Weighted cluster bounds for the periodic Anderson model on the honeycomb lattice at n = 2

Spin-½ electrons move on an infinite two-dimensional lattice with sites A and B in each cell. Each site i also has a second orbital, labelled i′. Each cell's bonds, with the far end's cell offset in brackets, are A–B, B–A(1,0), B–A(0,1). Each site has three bonds.

  H = −Σ_bonds t T_ij + Σ_sites [U₂ d_i′ + ε′ n_i′ − v T_ii′],

with T_ij = Σ_σ (c†_iσ c_jσ + h.c.), n_i = n_i↑ + n_i↓ and d_i = n_i↑ n_i↓. Here t = 1, U₂ = 6, ε′ = −1.5 and v = 1. There are n = 2 electrons per site, or 4 per cell, and e is the ground-state energy per site. How well do clusters of 2 to 4 sites, and stars, bound e from below?

Bounds are rounded outwards (lower ones down, upper ones up), and levels are rounded down unless marked “about”. Unless stated otherwise, gaps and percentages come from the printed numbers.

Single bonds. Sharing each site's terms equally among its bonds writes H as a sum of two-site operators h.
  3 per cell: h = −T_12 − (1/3)(T_11′ + T_22′) + 2(d_1′ + d_2′) − 0.5(n_1′ + n_2′). With N = 0 to 8 electrons the lowest levels are 0, −7/6, −2.3179, −2.8310, −3.1350, −2.3563, −1.2479, 1/3 and 2.
A bond holds N = 4 on average, and that level lies on the levels' lower convex hull, so e ≥ 3/2 × [−3.135] = −4.7025.

Stars. Give each site its own terms, with μ = 0.2, and half of each of its bonds. Its neighbours then enter through a single orbital 2, with hopping ½√(Σt²).
  Σt² = 3 × 1², so h = −√0.75 T_12 − T_11′ + 6 d_1′ − 1.7 n_1′ − 0.2 n_1, with lowest levels 0, −2.2736, −3.6652, −3.9802, −3.5445, −2.3197 and 2.2 for N = 0 to 6.
So e ≥ [2 × (−3.9802) + 0.2 × 4]/2 = −3.5802.

Upper bounds come from trial states. Uncorrelated sites, filled at random so as to minimize just the on-site terms, have energy about −2.6194. A Hartree–Fock state (local spins up to 0.45 per orbital, hardly any net spin) gives e ≤ −3.3657. Separate strips holding 13/15 of the bonds, in matrix-product states of bond dimension 120, give e ≤ −3.2942. A gap is the distance from a lower bound to −3.3657, relative to the energy −2.6194 + 3.3657 = 0.7463 gained over the uncorrelated sites.

Anderson's clusters. Averaging a ground state over the lattice's symmetries keeps its energy and gives equivalent terms equal means. All sites are equivalent. So if a cluster operator h has the same total coefficient, for each type of term, as one cell of H − μ Σ (n_i + n_i′), then 2e − 4μ = ⟨h⟩, which is at least the lowest level λ of h over all sectors of particle number and Sᶻ. Each bound has its own best μ, and a cluster's means refer to a mixture of the lowest states of h with the right density. The table gives the lower bound on e when each total is shared equally, and when the shares are optimized. Sites are named by position, so B10 is site B of cell (1,0).
row | sites | shape | bonds | largest sector | equal weights | optimized | gap | seconds
(a) | A00 B00 A01 | path | 2 | 400 | −4.0718 | −3.9335 | 76% | 0.5
(b) | A00 B00 A01 A10 | star | 3 | 4900 | −3.8255 | −3.5796 | 29% | 27

Number the sites as listed, from 1. Row (a) has bonds 12 23. In its certificate, at μ = 0.15, h is the sum over rows of the coefficient times the average of the operators.
operators | equal share | mean at equal shares (uncertified) | optimized coefficient, rounded
T_ii′, total −2:
  T_11′, T_33′ | 2/3 | 0.99 | −0.03
  T_22′ | 1/3 | 0.45 | −1.97
d_i′, total 12:
  d_1′, d_3′ | 2/3 | 0.03 | 0.19
  d_2′ | 1/3 | 0.01 | 11.81
n_i′, total −3.3:
  n_1′, n_3′ | 2/3 | 0.91 | −0.07
  n_2′ | 1/3 | 0.98 | −3.23
n_i, total −0.3:
  n_1, n_3 | 2/3 | 1.10 | −0.01
  n_2 | 1/3 | 1.02 | −0.29
The terms that leave no choice add −3(T_12 + T_23)/2.
With 0, 1, 2, … electrons the lowest levels are about 0.00, −4.46, −7.53, −8.38, −8.420, −8.457, −8.467, −8.463, −8.40, −8.34, −7.07, −4.22, 4.80. The proved minimum gives e ≥ [−8.4670 + 0.15 × 4]/2 = −3.9335. Equal weights let ⟨T_11′⟩ exceed ⟨T_22′⟩ by 0.54, and the optimum brings both to about 0.67.

Reweighting (a) gains 0.1383, or 20% of its gap at equal weights. By the unrounded bounds of separate runs, reweighting only T_ii′ gives 63% of that gain, only n_i′ with n_i gives 9% and only d_i′ gives 4%. Reweighting all but T_ii′ gives 23%, all but n_i′ with n_i gives 71% and all but d_i′ gives 65%.

The gap 0.5678 of (a) splits among the terms of H by the difference of their uncertified means:
term | coefficient per site | mean in the bound | in the best trial state | part of the gap
T_ii′ | −1 | 0.6720 | 0.6420 | 0.030
T_ij | −1.5 | 1.3080 | 0.9535 | 0.532
d_i′ | 6 | 0.0197 | 0.0214 | 0.010
n_i′ | −1.5 | 0.9453 | 0.9478 | −0.004

Result: −3.5796 ≤ e ≤ −3.3657, a gap of 29%. The lower bound comes from row (b), by a separate certificate that is not shown.